²⁰Ne in the p1/2–s1/2–d5/2 shell model with pairing and quadrupole forces

²⁰Ne is modelled as four protons and four neutrons outside an inert ¹²C core, in the finite basis of the orbits 0p1/2, 1s1/2 and 0d5/2 at ε = 0, 3.1 and 3.9 MeV. They interact only through isovector pairing of time-reversed states, with G = 1 MeV (so that a J = 0 pair in one orbit gains (j + ½)G), and the force −0.4 MeV·(r₁r₂/b²)² P₂(cos θ₁₂) between distinct nucleons, for oscillator orbitals of length b. Bound the ground-state energy E, the lowest of 5,406 levels.

Bounds are rounded outwards (lower ones down, upper ones up). Gaps come from the printed numbers, and each set of other percentages is rounded to sum to 100%, counting any unlisted rest.

Diagonal elements of the interaction V, in MeV:
p1/2–p1/2, J = 0, 1: −1.00, 0
p1/2–s1/2, J = 0, 1: 0, 0 (T = 0) and 0, 0 (T = 1)
p1/2–d5/2, J = 2, 3: 0, 0 (T = 0) and 0, 0 (T = 1)
s1/2–s1/2, J = 0, 1: −1.00, 0
s1/2–d5/2, J = 2, 3: 0.16, −0.80 (T = 0) and −0.16, 0.80 (T = 1)
d5/2–d5/2, J = 0…5: −4.12, −0.74, −0.11, 0.46, 0.56, −0.40
Between J = 0 pairs in p1/2, s1/2, d5/2, V ≈ [−1.00, −1.00, −1.73; −1.00, −1.00, −3.12; −1.73, −3.12, −4.12].

Average over all determinants of protons (p1/2)² (s1/2)², neutrons (p1/2)² (s1/2)². Pair counts times means of the unrounded V, isospin 0 then 1, are 3·0 + 3·(−1.000) for p1/2–p1/2 and 3·0 + 3·(−1.000) for s1/2–s1/2, with a mean of 0 for the other 16 pairs. With Σε = 12.4, this centroid, which E can't exceed, is about 6.40.

H is the sum over 28 pairs of V + (ε₁ + ε₂)/7, whose lowest eigenvalues, with their (J, T), are at least −5.825 (0⁺, 1), −0.474 (3⁺, 0), −0.348 (1⁺, 0) and −0.176 (0⁺, 1). So E ≥ 28·(−5.825) ≥ −163.10. By Yang's bound one pair state holds at most 8·14/(2·20) = 14/5 pairs, so filling the multiplets gives E ≥ (42/5)·(−5.825) + (98/5)·(−0.474) ≥ −58.23.

Minimizing ⟨H⟩ over two-body density matrices that obey necessary conditions gives a lower bound. Coupled to good angular momentum, the matrix has 30 entries. D, Q and G require ⟨O†O⟩ ≥ 0 for O = aa, a†a† and a†a, and T1 and T2 require ⟨O†O + OO†⟩ ≥ 0 for a†a†a† and a†a†a, in blocks labelled by the rank, parity and isospin of O. Where a row's optimum clearly violates a block not yet imposed, one is named.
conditions | blocks, largest size | E ≥ | gap | violated eigenvalue | time
D | 16, 3 | −163.08 | 1364% | G(1⁺, 0): −2.9 | 9 ms
DQ | 32, 3 | −163.08 | 1364% | G(1⁺, 0): −2.9 | 20 ms
DG | 36, 3 | −8.67 | 30% | T2(5/2⁺, 1/2): −0.15 | 20 ms
DQG | 52, 3 | −8.67 | 30% | T2(5/2⁺, 1/2): −0.15 | 40 ms
+T1 | 75, 8 | −8.59 | 29% | T2(3/2⁺, 1/2): −0.11 | 90 ms
+T2 | 102, 24 | −5.47 | 2.5% | – | 0.2 s
From above, Hartree–Fock (80 ms) gives 2.53 and diagonalization in the better parity sector (2,718 states, 90 ms) gives −5.18. So −5.47 ≤ E ≤ −5.18 MeV, with the lower bound from the +T2 row, whose own certificate isn't printed. Gaps to that upper bound are shares of 11.58 MeV, the trial state's gain below the centroid.

In the trial state, the DQG certificate's squares make up its gap of 3.49 MeV (G 53%, D 47%). Of its 20 G blocks, these matter most. Listed, from unrounded values, are the lowest eigenvalue at the DQ optimum, the MeV lost if the block is dropped, its squares' value in the trial state, and the main transitions in its leading square.
block | eigenvalue | loss | value | transitions
(0⁺, 1) | 0.98 | 11 | 0.23 | 70% d5/2→d5/2, 25% s1/2→s1/2, 5% p1/2→p1/2
(1⁺, 0) | −2.92 | 7.7 | 0.16 | 99% d5/2→d5/2
(3⁺, 0) | −2.67 | 4.2 | 0.37 | 47% d5/2→s1/2, 28% d5/2→d5/2, 25% s1/2→d5/2
(3⁻, 0) | −2.07 | 1.6 | 0.21 | 84% d5/2→p1/2, 16% p1/2→d5/2
(2⁻, 0) | −2.07 | 1.3 | 0.15 | 84% d5/2→p1/2, 16% p1/2→d5/2
(1⁻, 0) | −2.26 | 0.71 | 0.07 | 83% s1/2→p1/2, 17% p1/2→s1/2
(2⁺, 0) | −2.67 | 0.58 | 0.06 | 61% d5/2→s1/2, 39% s1/2→d5/2
(0⁻, 0) | −2.26 | 0.57 | 0.02 | 83% s1/2→p1/2, 17% p1/2→s1/2

The orbits' occupations (uncertified), and the number of pairs in the fullest J = 0 isotriplet, with I the total spin:
optimum | p1/2 | s1/2 | d5/2 | pairs | ⟨I²⟩
DQ | 1.17 | 1.95 | 4.88 | 28.00 | −270.2
DQG | 3.11 | 1.77 | 3.12 | 3.44 | 0.0
+T1 | 3.10 | 1.76 | 3.14 | 3.41 | 0.0
+T2 | 3.66 | 1.59 | 2.74 | 3.18 | 0.03
Hartree–Fock | 4.00 | 1.67 | 2.33 | 3.00 | 11.3
diagonalization | 3.68 | 1.57 | 2.75 | 3.19 | 0

Neighbouring nuclei, with the same H, have these two lower bounds and upper bound:
nucleus | DQG | +T2, proton number fixed exactly | E ≤
¹⁸Ne | −7.18 | −4.48 | −4.28
¹⁹Ne | −8.30 | −5.50 | −2.95
²⁰Ne | −8.67 | −5.44 | −5.18
²¹Ne | −7.58 | −2.74 | 1.30
²²Ne | −4.82 | 1.26 | 1.54
For ²⁰Ne itself, fixing the proton number sharpens the result to E ≥ −5.44 MeV. Removing a neutron from ²⁰Ne changes E by −0.32 to 2.49 MeV. E(¹⁹Ne) + E(²¹Ne) − 2E(²⁰Ne) is between 2.12 and 9.23, so ²⁰Ne lies below its neighbours' mean.